Sobolev's inequality for an ellipsoidal well

A particle in three dimensions has H = −∇² − λv (ħ²/2m = 1), with v = 1/(s + 1)⁴ and s² = 2x² + 3y² − yz + 9z². Enclose the coupling λ* above which it binds.

Bounds are rounded outwards (lower ones down, upper ones up). Their gap and ratio come from the rounded numbers as printed.

Sobolev's inequality ∫|∇ψ|² ≥ 3(π/2)^(4/3)‖ψ‖₆² and Hölder's exclude binding while λ(∫v^(3/2))^(2/3) ≤ 3(π/2)^(4/3). The form s² has the matrix [[2, 0, 0], [0, 3, −1/2], [0, −1/2, 9]], with determinant 107/2 and trace 14. As ∫s²v^(3/2) ds = 1/30, ∫v^(3/2) = 4π·(1/30)/√(107/2) = 2√214·π/1605, and λ* ≥ 3(24075π²/128)^(1/3) > 36.87.

For a trial function f(s), cut off far out, |∇s|² averages to a third of the trace. Here f = 1/(s + 1) has ∫s²f′² ds = 1/3 and ∫s²vf² ds = 1/30, so λ* ≤ (14/3)·(1/3)/(1/30) = 140/3 < 46.67.

So 36.87 ≤ λ* ≤ 46.67, a gap of 21% of the upper bound. The bounds' ratio is 1.27, of which a factor 1.24 is the arithmetic over the geometric mean of the matrix's eigenvalues.